CN¹²⁺ at a bond length of 0.5, lowest π state: a two-sided bound from Temple's inequality, and the terms that raise the lower bound

An electron moves around two fixed nuclei on the z axis: A, of charge 7, at z = −0.25, and B, of charge 6, at z = 0.25. Its distances are a from A and b from B. E is the lowest level with angular momentum 1 about the z axis. In atomic units, without the constant Coulomb energy between A and B,
  H = −∇²/2 + V, with V = −7/a − 6/b.
The task is to bound E from both sides, without a basis set. Proved bounds are rounded outwards at each step, starting from unrounded values. The window and the final percentages come from the printed energies, and a number after “at most” is rounded up.

The configurations are |a − b| ≤ 0.5 ≤ a + b. Let c = (a² + b² − 0.25)/(2ab), the cosine of the angle between the directions to A and B. The lowest state is unique and has no nodes beyond those that its symmetry forces, so it is χ times a function of a and b, where χ = x + iy. As ∇²χ = 0, ∇²(χf) = χΔf, where Δf = ∇²f + 2∇χ·∇f/χ. Then
  |∇a|² = 1, |∇b|² = 1, ∇a·∇b = c, Δa = 4/a, Δb = 4/b.

Let E₁ be the next level among states of this form, or the start of their continuum if there is none. On these states (H − E)(H − E₁) ≥ 0, as no level lies between. For a trial state with mean ⟨H⟩ < E₁ and variance σ² = ⟨H²⟩ − ⟨H⟩², that gives
  ⟨H⟩ − σ²/(E₁ − ⟨H⟩) ≤ E ≤ ⟨H⟩ (Temple's inequality).
E₁ may be replaced by a proved lower bound that is still above ⟨H⟩, but not by a variational estimate, which is too high. So first bound E₁ from below.

Give the nuclei shares κ₁ and κ₂ of the kinetic energy, with κ₁ + κ₂ = 1. The two parts are hydrogen-like, with levels −49/(2κ₁n²) and −18/(κ₂n²) for n ≥ 2. At the best split, these add up to −(7/n₁ + 6/n₂)²/2. By Weyl's inequality, n₁ = n₂ = 2 bounds the lowest level, and n₁ = 3, n₂ = 2 the second. This proves E₁ ≥ −128/9 ≥ −14.23.

That argument ignores how much the two nuclei's lowest orbitals overlap. The Birman–Schwinger principle uses it. Let T = (k² − ∇²)/2. The eigenvalues of T⁻¹(1/a) are 1/(kn) for n ≥ 2, and the largest belongs to the Sturmian χ exp(−ka). So in the inner product ⟨f|T|g⟩,
  kT⁻¹(7/a + 6/b) ≤ 13/3 + (7Π₁ + 6Π₂)/6,
where Π₁ and Π₂ project on the two nuclei's Sturmians. Their overlap is O = (1 + w + w²/3) exp(−w), with w = 0.5k, so the second largest eigenvalue of 7Π₁ + 6Π₂ is Λ = 6.5 − √(0.25 + 42O²). At most one level lies below −k²/2 if 13/3 + Λ/6 ≤ k. Iterate, working from unrounded values and rounding k up:
  k | O | Λ | 13/3 + Λ/6
  5.34 | 0.4187 | 3.7407 | 4.9568
  4.96 | 0.4631 | 3.4573 | 4.9096
  4.91 | 0.4692 | 3.4187 | 4.9031
The condition holds at k = 4.91, which proves E₁ ≥ −12.06.

The better of these is E₁ ≥ −12.06. Now take ψ = χP exp(−S). For any function g,
  H(χg exp(−S)) = χ(Wg + ∇S·∇g − Δg/2) exp(−S), with W = V + ΔS/2 − |∇S|²/2.
The variance is the mean square of Hψ/ψ − ⟨H⟩, the deviation of the local energy. Each round shows how much of it lies in a few regions, but chooses its term by scanning a fixed list of 19 terms for P and 3 for S, with S limited to three terms in all. A constant in a denominator is tried at two values, and the better is used. Terms are ranked by the lower bound that they give. The best term, one of the next four, the one with the lowest ⟨H⟩ and a few drawn at random are shortlisted and optimized more thoroughly, and the best of them is kept. A large variational calculation, which is no part of the proof, is done first to set the regions and the constants, to measure gains and to judge when to stop.
The tables below are only computed. Those of the shortlists use unrounded values, and leave out near-ties with the best. For each state that is kept, P is optimized again after S is rounded, and ⟨H⟩ and σ² are enclosed by quadrature with rigorous error bounds.

Start with S = 3a + 2.1b and P = 1. The local energy is
  W = −1/a − 1.8/b − 6.705 − 6.3c,
so its mean and variance follow from those of its terms, which are shown rounded:
  term | mean | covariances with the terms so far
  1/a | 2.10665 | 1.1903
  1/b | 1.916645 | 0.2090, 0.84110
  c | 0.577764 | −0.20647, −0.19171, 0.097812
Then ⟨H⟩ ≈ −15.9015 and σ² ≤ 1.61. Temple's correction is at most 1.61/3.84 ≤ 0.420, which proves −16.322 ≤ E ≤ −15.901.

Round 1. Of four regions, which may overlap, those with the most variance are:
  region | probability | share of σ² | mean deviation there
  a < 0.3 | 10% | 29% | −0.4
  b < 0.3 | 6% | 49% | −1.7
  c < 0.1 | 9% | 23% | 0.8
With S = αa + βb, some shortlisted terms for P have these values of ∇S·∇g − Δg/2:
  g = a²: −5 + 2αa + 2βac
  g = (a − b)⁴: −8(a − b)³/a + 8(a − b)³/b + 12(a − b)²(c − 1) + 4α(1 − c)(a − b)³ + 4β(a − b)³(c − 1)
  g = b²: −5 + 2βb + 2αbc
With all the parameters optimized again for each shortlisted term:
  term | its coefficient | ⟨H⟩ | σ² | lower bound
  a² in P | 0.59 | −15.88397 | 1.59 | −16.300
  (a − b)⁴ in P | 2.3 | −15.93610 | 0.741 | −16.127
  b² in P | 2.2 | −15.86559 | 1.47 | −16.251
  (a − b)² in S | −0.79 | −15.95034 | 0.114 | −15.9795
Keep (a − b)² in S. Rounded, S = 2.85a + 2.3b − 0.8(a − b)² and P = 1.
Then ⟨H⟩ ≈ −15.95102 and σ² ≤ 0.112. Temple's correction is at most 0.112/3.89 ≤ 0.0288, which proves −15.9799 ≤ E ≤ −15.9510.

Round 2. Of four regions, which may overlap, those with the most variance are:
  region | probability | share of σ² | mean deviation there
  a < 0.3 | 10% | 20% | −0.01
  a > 0.8 | 16% | 37% | 0.44
  c < 0.1 | 9% | 24% | 0.34
With S = αa + βb + γ(a − b)², some shortlisted terms for P have these values of ∇S·∇g − Δg/2:
  g = 1/(a + b): 2/(a(a + b)²) + 2/(b(a + b)²) − α(1 + c)/(a + b)² − β(1 + c)/(a + b)² − 2(1 + c)/(a + b)³
  g = (a − b)⁶: −12(a − b)⁵/a + 12(a − b)⁵/b + 30(a − b)⁴(c − 1) + 6α(1 − c)(a − b)⁵ + 6β(a − b)⁵(c − 1) + 24γ(1 − c)(a − b)⁶
  g = 1/(2 + a + b): 2/(a(2 + a + b)²) + 2/(b(2 + a + b)²) − α(1 + c)/(2 + a + b)² − β(1 + c)/(2 + a + b)² − 2(1 + c)/(2 + a + b)³
  g = (a − b)²: −4(a − b)/a + 4(a − b)/b + 2(c − 1) + 2α(1 − c)(a − b) + 2β(a − b)(c − 1) + 8γ(1 − c)(a − b)²
With all the parameters optimized again for each shortlisted term:
  term | its coefficient | ⟨H⟩ | σ² | lower bound
  b(a − b)² in P | no gain (meaning under about 1% of what is left to gain)
  1/(a + b) in P | −0.054 | −15.957344 | 0.0142 | −15.96098
  (a − b)⁶ in P | −0.33 | −15.950393 | 0.112 | −15.9793
  1/(2 + a + b) in P | −1.1 | −15.958115 | 0.00245 | −15.95874
  (a − b)² in P | −0.47 | −15.950354 | 0.112 | −15.9793
Keep 1/(2 + a + b) in P. Rounded, S = 3.073a + 2.52b − 0.8(a − b)² and P = 1 − 1.11/(2 + a + b).
Then ⟨H⟩ ≈ −15.9581122 and σ² ≤ 0.00249. Temple's correction is at most 0.00249/3.89 ≤ 6.41×10⁻⁴, which proves −15.958754 ≤ E ≤ −15.958112.

Round 3. Of four regions, which may overlap, those with the most variance are:
  region | probability | share of σ² | mean deviation there
  a < 0.3 | 10% | 53% | −0.03
  b < 0.3 | 8% | 19% | 0.018
  c < 0.1 | 9% | 31% | 0.021
With S = αa + βb + γ(a − b)², some shortlisted terms for P have these values of ∇S·∇g − Δg/2:
  g = (a − b)³: −6(a − b)²/a + 6(a − b)²/b + 6(a − b)(c − 1) + 3α(1 − c)(a − b)² + 3β(a − b)²(c − 1) + 12γ(1 − c)(a − b)³
  g = (a + b)²: −4(a + b)/a − 4(a + b)/b − 2(1 + c) + 2α(1 + c)(a + b) + 2β(1 + c)(a + b)
  g = ab: −2a/b − 2b/a − c + αb + βa + 2γa(a − b)(c − 1) + 2γb(1 − c)(a − b) + αac + βbc
With all the parameters optimized again for each shortlisted term:
  term | its coefficient | ⟨H⟩ | σ² | lower bound
  b(a − b)² in P | −0.050 | −15.9581238 | 0.00128 | −15.958453
  (a − b)³ in P | 0.033 | −15.9581500 | 7.74×10⁻⁴ | −15.958349
  (a + b)² in P | 0.0075 | −15.9581183 | 0.00236 | −15.958724
  a(a − b)² in P | 0.052 | −15.9581354 | 0.00114 | −15.958428
  ab in P | 0.031 | −15.9581190 | 0.00235 | −15.958722
Keep (a − b)³ in P. Rounded, S = 3.085a + 2.51b − 0.805(a − b)² and P = 1 − 1.116/(2 + a + b) + 0.03(a − b)³.
Then ⟨H⟩ ≈ −15.9581485 and σ² ≤ 7.97×10⁻⁴. Temple's correction is at most 7.97×10⁻⁴/3.89 ≤ 2.05×10⁻⁴, which proves −15.958354 ≤ E ≤ −15.958148.

Round 4. Of four regions, which may overlap, those with the most variance are:
  region | probability | share of σ² | mean deviation there
  a < 0.3 | 10% | 39% | −0.012
  b < 0.3 | 8% | 33% | −0.014
  c < 0.1 | 9% | 26% | 0.003
With S = αa + βb + γ(a − b)², some shortlisted terms for P have these values of ∇S·∇g − Δg/2:
  g = (a − b)⁴: −8(a − b)³/a + 8(a − b)³/b + 12(a − b)²(c − 1) + 4α(1 − c)(a − b)³ + 4β(a − b)³(c − 1) + 16γ(1 − c)(a − b)⁴
  g = 1/(0.5 + a + b): 2/(a(0.5 + a + b)²) + 2/(b(0.5 + a + b)²) − α(1 + c)/(0.5 + a + b)² − β(1 + c)/(0.5 + a + b)² − 2(1 + c)/(0.5 + a + b)³
With all the parameters optimized again for each shortlisted term:
  term | its coefficient | ⟨H⟩ | σ² | lower bound
  (a − b)⁴ in P | −0.052 | −15.9581569 | 1.47×10⁻⁴ | −15.958195
  (a + b)² in P | 0.0072 | −15.9581532 | 6.88×10⁻⁴ | −15.958330
  1/(a + b) in P | −0.0037 | −15.9581550 | 6.43×10⁻⁴ | −15.958320
  a(a − b)² in P | no gain
  1/(0.5 + a + b) in P | −0.031 | −15.9581547 | 6.46×10⁻⁴ | −15.958320
  (a − b)⁶ in P | −0.14 | −15.9581560 | 2.38×10⁻⁴ | −15.958217
Keep (a − b)⁴ in P. Rounded, S = 3.084a + 2.508b − 0.825(a − b)² and P = 1 − 1.11/(2 + a + b) + 0.03(a − b)³ − 0.052(a − b)⁴.
Then ⟨H⟩ ≈ −15.95815693 and σ² ≤ 1.50×10⁻⁴. Temple's correction is at most 1.50×10⁻⁴/3.89 ≤ 3.86×10⁻⁵, which proves −15.9581956 ≤ E ≤ −15.9581569.
The last table's best bound is within the search's tolerance of the large calculation's E, so stop here.

The window is 3.9×10⁻⁵ wide, at most 2.5×10⁻⁶ of the binding energy below the continuum for this symmetry at 0. The large variational calculation gives E ≈ −15.9581626 and E₁ ≤ −9.65 (computed). So 85% of the window lies below E, and a better bound on E₁ could cut Temple's correction by at most 39%.